Four protons and four neutrons in the 0h11/2 shell with an attraction in J = 3 pairs alone: bounds on the lowest I = 18, T = 0 level

Four protons and four neutrons occupy one j = 11/2 orbit, a finite basis of 24 states. In MeV,
H = −n₃,
where n_J counts the pairs of angular momentum J = 0, …, 11 (isospin 1 for even J, 0 for odd). The lowest level thus has as many J = 3 pairs as its quantum numbers permit. Bound E, the lowest of the 94 levels with total spin I = 18 and isospin T = 0.

Bounds are rounded outwards (lower ones down, upper ones up), and the certificate's collected terms down. Gaps and percentages come from the printed numbers.

⟨H⟩ depends only on the mean n_J ≥ 0, so minimizing it under any conditions that every state obeys bounds E from below. There are 8·7/2 = 28 pairs, so E ≥ 28·(−1) = −28. Written as a sum over pairs, T² fixes Y = n₀ + n₂ + n₄ + n₆ + n₈ + n₁₀ at T(T + 1)/2 + 3·8·6/8 = 18. Likewise I² fixes X = 2 n₁ + 6 n₂ + 12 n₃ + 20 n₄ + 30 n₅ + 42 n₆ + 56 n₇ + 72 n₈ + 90 n₉ + 110 n₁₀ + 132 n₁₁ at I(I + 1) + 8·6·j(j + 1) = 342 + 1716 = 2058. These sum rules give −10.00, at n₃ = 10, n₈ = 21/19 and n₁₀ = 321/19.

The square of the rank-k multipole operator (k = 2, …, 11) can't be negative. Recoupled into pairs, it is G_k = 8 + 2 Σ R_k(J) n_J ≥ 0, with R_k(J) = −12(−1)^J{11/2 11/2 J; 11/2 11/2 k} (a 6j symbol). The isovector one (k ≥ 1) is G′_k = 24 + 2 (Σ_(J even) − 3 Σ_(J odd)) R_k(J) n_J ≥ 0. The SO(5) quasi-spin Casimir gives n₀ = [(8 − v)(22 − v)/4 + t(t + 1)]/12 at seniority v and reduced isospin t. State counting allows (v, t) = (4, 0), (6, 1) and (8, 0), with n₀ = 3/2, 5/6 and 0, so n₀ ≤ 3/2.

Of these 22 inequalities the minimum violates seven. Each step imposes the violated one that raises the bound most. Only the closest runners-up are named, and bounds come from the unrounded minima.
1. G₃ = 8 − (6006 n₀ + 4998 n₁ + 3198 n₂ + 1006 n₃ − 1058 n₄ − 2450 n₅ − 2730 n₆ − 1722 n₇ + 294 n₈ + 2358 n₉ + 2574 n₁₀ − 2178 n₁₁)/3003 is −9.94 there. Imposing G₃ ≥ 0 gives E ≥ −7.69, at n₃ ≈ 7.68, n₆ ≈ 4.71, n₁₀ ≈ 13.29 and n₁₁ ≈ 2.32. In its place, G′₅ (which was −11) would give −8.00, G₆ (which was −7.3) would give −8.25 and G₄ (which was −11) would give −8.27.
2. G′₂ = 24 + (10010 n₀ − 27510 n₁ + 7562 n₂ − 15990 n₃ + 2690 n₄ + 210 n₅ − 2590 n₆ + 13314 n₇ − 5110 n₈ + 12090 n₉ − 550 n₁₀ − 18150 n₁₁)/5005 is −12.8 there. Imposing G′₂ ≥ 0 gives E ≥ −6.62, at n₃ ≈ 6.62, n₆ ≈ 4.25, n₇ ≈ 2.09, n₁₀ ≈ 13.75 and n₁₁ ≈ 1.29. In its place, G₉ (which was −1.8) would give −7.28, G′₅ (which was −7.9) would give −7.30 and G₄ (which was −7.4) would give −7.40.
3. G₄ = 8 + (6006 n₀ + 4326 n₁ + 1614 n₂ − 1058 n₃ − 2593 n₄ − 2345 n₅ − 525 n₆ + 1659 n₇ + 2373 n₈ + 333 n₉ − 2871 n₁₀ + 1089 n₁₁)/3003 is −6.60 there. Imposing G₄ ≥ 0 gives E ≥ −6.10, at n₃ ≈ 6.10, n₆ ≈ 2.06, n₇ ≈ 2.63, n₈ ≈ 4.49, n₁₀ ≈ 11.46 and n₁₁ ≈ 1.27. In its place, G₆ (which was −1.4) would give −6.50.
4. G₆ = 8 + (4862 n₀ + 2006 n₁ − 1258 n₂ − 2210 n₃ − 425 n₄ + 1651 n₅ + 1203 n₆ − 1209 n₇ − 1335 n₈ + 1885 n₉ − 803 n₁₀ + 121 n₁₁)/2431 is −4.02 there. Imposing G₆ ≥ 0 gives E ≥ −5.82, at n₃ ≈ 5.81, n₆ ≈ 3.55, n₇ ≈ 0.797, n₈ ≈ 4.19, n₉ ≈ 1.98, n₁₀ ≈ 10.26 and n₁₁ ≈ 1.41.
5. G′₅ = 24 − (14586 n₀ − 25398 n₁ − 102 n₂ + 17850 n₃ − 5695 n₄ + 921 n₅ + 4953 n₆ − 12807 n₇ − 2445 n₈ + 16875 n₉ + 4851 n₁₀ + 3267 n₁₁)/7293 is −1.9 there. Imposing G′₅ ≥ 0 gives E ≥ −5.74, at n₀ ≈ 0.3803, n₃ ≈ 5.737, n₆ ≈ 3.381, n₇ ≈ 1.412, n₈ ≈ 3.392, n₉ ≈ 1.085, n₁₀ ≈ 10.846 and n₁₁ ≈ 1.766.
Now all 22 hold. For a certificate, subtract the conditions with rounded multipliers, collect terms, and give all 28 pairs the lowest coefficient:
H ≥ H − 0.1062 G₃ − 0.06171 G′₂ − 0.09543 G₄ − 0.1448 G₆ − 0.0395 G′₅ − 0.2556 (Y − 18) − 0.005233 (X − 2058)
≥ 10.1698 − 0.5681 n₀ + 0.1109 n₁ − 0.2441 n₂ − 0.5682 n₃ − 0.3540 n₄ − 0.2651 n₅ − 0.5682 n₆ − 0.5682 n₇ − 0.5682 n₈ − 0.5682 n₉ − 0.5681 n₁₀ − 0.5682 n₁₁
≥ 10.1698 − 28·0.5682 ≥ −5.74.
Leaving out one group at a time, the linear program falls to −6.54 without the even-rank G_k, to −6.24 without the odd-rank G_k and to −6.17 without the G′_k, and can spare seniority.

Trial states in this sector bound E from above. One of greatest G₂, with n_J ≈ 0.55, 0.55, 2.50, 0.92, 2.68, 0.89, 2.36, 0.88, 2.99, 1.59, 6.92, 5.17, gives E ≤ −0.92. The best I = 18, T = 0 vector in 1,169 determinants (90 ms), with n_J ≈ 0.16, 0.20, 1.09, 2.32, 1.60, 0.76, 2.98, 1.53, 4.60, 2.20, 7.57, 3.00, gives E ≤ −2.31. The best vector's excess of 3.43 MeV over −5.74 comes from the certificate's terms (multiplier times value in the unrounded state), led by 0.06171·9.83 for G′₂ (18%), 0.1448·3.60 for G₆ (15%), 0.09543·4.46 for G₄ (12%), 0.0395·10.6 for G′₅ (12%) and 0.1062·3.70 for G₃ (11%).

For O of the form a†a†a† (T1) or a†a†a (T2), the three-body terms of O†O + OO† ≥ 0 cancel, which leaves 61 matrix conditions on the n_J, of size ≤ 12. Step 5 violates 22, above all T2 at rank 15/2 and isospin 1/2. That one implies −38 n₀ + 55 n₁ + 55 n₂ − 46 n₃ + 11 n₄ + 34 n₅ − 16 n₆ + 63 n₇ + 14 n₈ + 6 n₉ − 2 n₁₀ + 9 n₁₁ ≥ 0, where step 5 has −195, and this cut alone gives −4.62. With all 61, a minimum (uncertified) has n_J ≈ 0.22, 0.20, 0.53, 3.50, 0.79, 0.86, 2.83, 1.59, 4.76, 1.55, 8.88, 2.30.
conditions | E ≥ | gap | time
sum rules | −10.00 | 545% | <1 ms
linear program | −5.74 | 243% | 4 ms
+ T1 | −5.74 | 243% | 30 ms
+ T2 | −3.50 | 84% | 90 ms
Gaps to the upper bound are shares of the 1.41 MeV of binding below −0.90, the mean energy of all T = 0 states. So −3.50 ≤ E ≤ −2.31 MeV, with the lower bound from the T2 row, whose own certificate isn't printed.

Adding ⟨H⟩ ≤ −2.31 and extremizing each n_J encloses its mean in the true lowest state.
J | linear program | + T1, T2
0 | 0.00 to 1.50 | 0.00 to 1.50
1 | 0.00 to 2.21 | 0.00 to 1.46
2 | 0.00 to 6.55 | 0.00 to 3.51
3 | 2.31 to 5.74 | 2.31 to 3.50
4 | 0.00 to 8.00 | 0.00 to 4.66
5 | 0.00 to 5.76 | 0.00 to 3.30
6 | 0.00 to 10.05 | 0.74 to 5.85
7 | 0.00 to 6.32 | 0.02 to 3.76
8 | 0.00 to 15.09 | 1.49 to 8.62
9 | 0.00 to 6.82 | 0.56 to 4.01
10 | 0.72 to 12.30 | 4.75 to 10.36
11 | 0.00 to 6.73 | 0.31 to 5.30
An average state of this isospin has n₃ = 35/39, so the lowest one has at least 2.5 times as many J = 3 pairs.